Weighted clusters for the spin-1 bilinear-biquadratic model on the doubled diamond lattice, J = (1, 1), b = 0.8

Spins 1 sit on the infinite doubled diamond lattice (two copies, or layers, joined site by site). Its 3D cell has four sites (A1 to A4), and A4(1,0,0) is A4 shifted by (1,0,0) cells. Each cell's ten bonds form two symmetry classes:
class 1, J₁ = 1: A1–A4, A1–A4(1,0,0), A1–A4(0,1,0), A1–A4(0,0,−1), A2–A3, A2–A3(1,0,0), A2–A3(0,1,0), A2–A3(0,0,−1) (in a layer, making separate nets)
class 2, J₂ = 1: A1–A2, A3–A4 (rungs, making dimers)
H = Σ J [Sᵢ·Sⱼ + b (Sᵢ·Sⱼ)²] counts each bond once, with b = 0.8 and ħ = 1. Bound the ground-state energy per site, e.

Bounds are rounded outwards (lower ones down, upper ones up), and a tiny safety margin can shift even round values. Unless stated otherwise, gaps and percentages come from the printed numbers.

Let c₁, c₂ be the means of ⟨S·S⟩ over each class and q₁, q₂ those of ⟨(S·S)²⟩ over each class. Then e = 2c₁ + 0.5 c₂ + 1.6 q₁ + 0.4 q₂. One bond has S·S = −2, −1, 1 at total spin 0, 1, 2, with levels 1.2, −0.2, 1.8. Term by term, e ≥ −(5/2) × 0.2 = −0.5000.

Any state bounds e from above. These repeat a unit along the given cell vectors, perhaps with commuting or disjoint gates on top, so that interval arithmetic can evaluate them on the infinite lattice.
optimized unit | repeated by | e ≤
four unentangled spins | (1,0,0) (0,1,0) (0,0,1) | 1.5 + 10⁻⁶
two 10-site clusters | (1,0,0) (1,−1,1) (0,2,3) | 1.3879
two 10-site clusters joined by six 3-site and one 2-site gate | (1,0,0) (1,−1,1) (0,2,3) | 1.3237

For Anderson's cluster bound, spread one cell's total couplings, 8 for c₁, 2 for c₂, 6.4 for q₁ and 1.6 for q₂, over the matching terms in a cluster, to make an operator W. Averaged over its symmetry copies, ⟨W⟩ = 4e in the ground state, so e ≥ λ/4 for its lowest eigenvalue λ. The weights can be tuned, and other terms added with weights that cancel over equivalent places, since neither changes that average. These are six of 17 clusters tried with tuned weights, each the best trade-off of bound and simplicity in its size range, except V, picked as a weaker contrast:
I, a square: A1, A2, A3, A4
II, A1 with four of its five neighbours: A1, A2, A4(1,0,0), A4(0,1,0), A4(0,0,−1)
III, A1 with its five neighbours and one further site: A1, A4, A2, A3, A4(1,0,0), A4(0,1,0), A4(0,0,−1)
IV, a class-2 bond with three of its eight neighbours and three further sites: A1, A2, A3(1,0,0), A3(0,1,0), A3(0,0,−1), A2(1,0,0), A2(0,1,0), A2(0,0,−1)
V, A1 with four of its five neighbours and three further sites: A1, A2, A4(1,0,0), A4(0,1,0), A4(0,0,−1), A3(1,0,0), A3(0,1,0), A3(0,0,−1)
VI, a class-1 bond with its eight neighbours: A1, A4, A2, A3, A1(−1,0,0), A1(0,−1,0), A1(0,0,1), A4(1,0,0), A4(0,1,0), A4(0,0,−1)

The table has certified lower bounds on e, with the number of free weights in brackets. The gap is from a row's best bound to the best trial state's energy, relative to 1.3430, that state's depth below the infinite-temperature energy 8/3.
cluster | sites | bonds by class | equal weights | tuned weights | added pair terms | added four-site terms | gap | seconds
I | 4 | 2+2 | −0.0259 | none free | none free | none free | 100% | <0.1
II | 5 | 3+1 | 0.6095 | none free | none free | none free | 53% | <0.1
III | 7 | 5+2 | 0.6200 | 0.8720 (6) | 0.8799 (12) | 0.8806 (19) | 33% | 0.9
IV | 8 | 6+1 | 0.3127 | 0.6401 (2) | 0.6651 (6) | 0.6666 (9) | 49% | 1
V | 8 | 6+4 | 0.5109 | 0.6360 (2) | none free | none free | 51% | 0.6
VI | 10 | 8+2 | 0.7597 | 0.9137 (4) | 0.9346 (8) | not run | 29% | 12
On VI, tuned weights close 27% of the gap from 0.7597 and added pair terms 3.7%. The 7 sites of III beat the 8 of V by 0.2446.

Number the sites of VI from 1 to 10. Each row's terms share its weight evenly.
for | terms | equal weight | mean in a ground state of that W | tuned weight
c₁ | 1–2 | 1 | −0.282 | 2.36
c₁ | 1–8, 1–9, 1–10, 2–5, 2–6, 2–7 | 6 | −0.759 | 5.41
c₁ | 3–4 | 1 | −0.943 | 0.23
c₂ | 1–3, 2–4 | 2 | −0.444 | 2
q₁ | 1–2 | 0.8 | 1.340 | 1.98
q₁ | 1–8, 1–9, 1–10, 2–5, 2–6, 2–7 | 4.8 | 1.175 | 4.24
q₁ | 3–4 | 0.8 | 1.079 | 0.18
q₂ | 1–3, 2–4 | 1.6 | 1.331 | 1.6
Equal weights let c₁ be −0.943 on 3–4 but −0.282 on the equivalent 1–2. Tuning gives these two terms the weights 0.23 and 2.4, and both means become −0.660 in a mixture of the tuned W's lowest states. For total Sᶻ = 0, 1, 2, 3, 4, W's lowest levels are 3.6546, 3.6546, 3.6554, 3.6554, 3.6554, and no other sector goes below the least of them. With these rounded weights, interval Cholesky factorization proves W ≥ 3.6546, so e ≥ 0.9136. The table's 0.9137 comes from a separate certificate, with the weights tuned to seven decimals.

That optimum still tells apart operators that the lattice makes equivalent. Added terms equalize the sets (a), (b) and (c) in turn, each the best of up to four tried, using three of the four further free weights.
set | added terms | mean just before its turn | weight
(a) | S·S on 1–4, 2–3 | 0.320 | 0.163
(a) | S·S on 3–8, 3–9, 3–10, 4–5, 4–6, 4–7 | −0.011 | −0.163
(b) | S·S on 1–5, 1–6, 1–7, 2–8, 2–9, 2–10 | 0.282 | 0.154
(b) | S·S on 5–6, 5–7, 6–7, 8–9, 8–10, 9–10 | −0.059 | −0.154
(c) | (S·S)² on 1–4, 2–3 | 1.302 | 0.256
(c) | (S·S)² on 3–8, 3–9, 3–10, 4–5, 4–6, 4–7 | 1.175 | −0.256
The eight earlier weights are now 2.212, 5.563, 0.225, 2, 1.743, 4.458, 0.199, 1.6. With this rounding, W ≥ 3.7081, so e ≥ 0.9270, a gain of 0.0134. With unrounded weights, the three steps bring 30.2%, 38.5% and 31.3% of the gain. The table's 0.9346 comes from a separate certificate, with all eight free weights tuned to seven decimals.

The best lower bound is the table's entry for VI with added pair terms, whose certificate isn't printed. So 0.9346 ≤ e ≤ 1.3237, which is 0.1763 to 0.5654 below the unentangled state's 1.5.
uncertified mean | optimum of cluster VI | best trial state | difference × coefficient in e
c₁ | −0.6763 | −0.9239 | −0.4952
c₂ | −0.6001 | −1.0009 | −0.2004
q₁ | 1.2832 | 1.8288 | 0.8730
q₂ | 1.3357 | 1.8649 | 0.2117
The last column adds up to 0.3891, which is cluster VI's gap.

Retuning cluster III, without added terms, at other values of b gives these bounds, beside its uncertified means:
b | e ≥ | c₁ | c₂ | q₁ | q₂
0.2 | −1.9015 | −1.19 | −1.19 | 2.17 | 2.17
0.4 | −0.8358 | −1.17 | −1.16 | 2.09 | 2.10
0.6 | 0.1681 | −0.87 | −0.85 | 1.53 | 1.65
1 | 1.4999 | −0.59 | −0.50 | 1.16 | 1.20
1.2 | 2.0199 | −0.47 | −0.28 | 1.02 | 1.06
1.6 | 3.0426 | −0.45 | −0.24 | 1.01 | 1.04
Used as a trial state at another b, the original ground state has energy e + (2q₁ + 0.5 q₂)(b − 0.8), which can't be below that row's bound. Since e ≤ 1.3237, b = 0.2 gives 2q₁ + 0.5 q₂ ≤ (−1.9015 − 1.3237)/(−0.6) ≤ 5.376.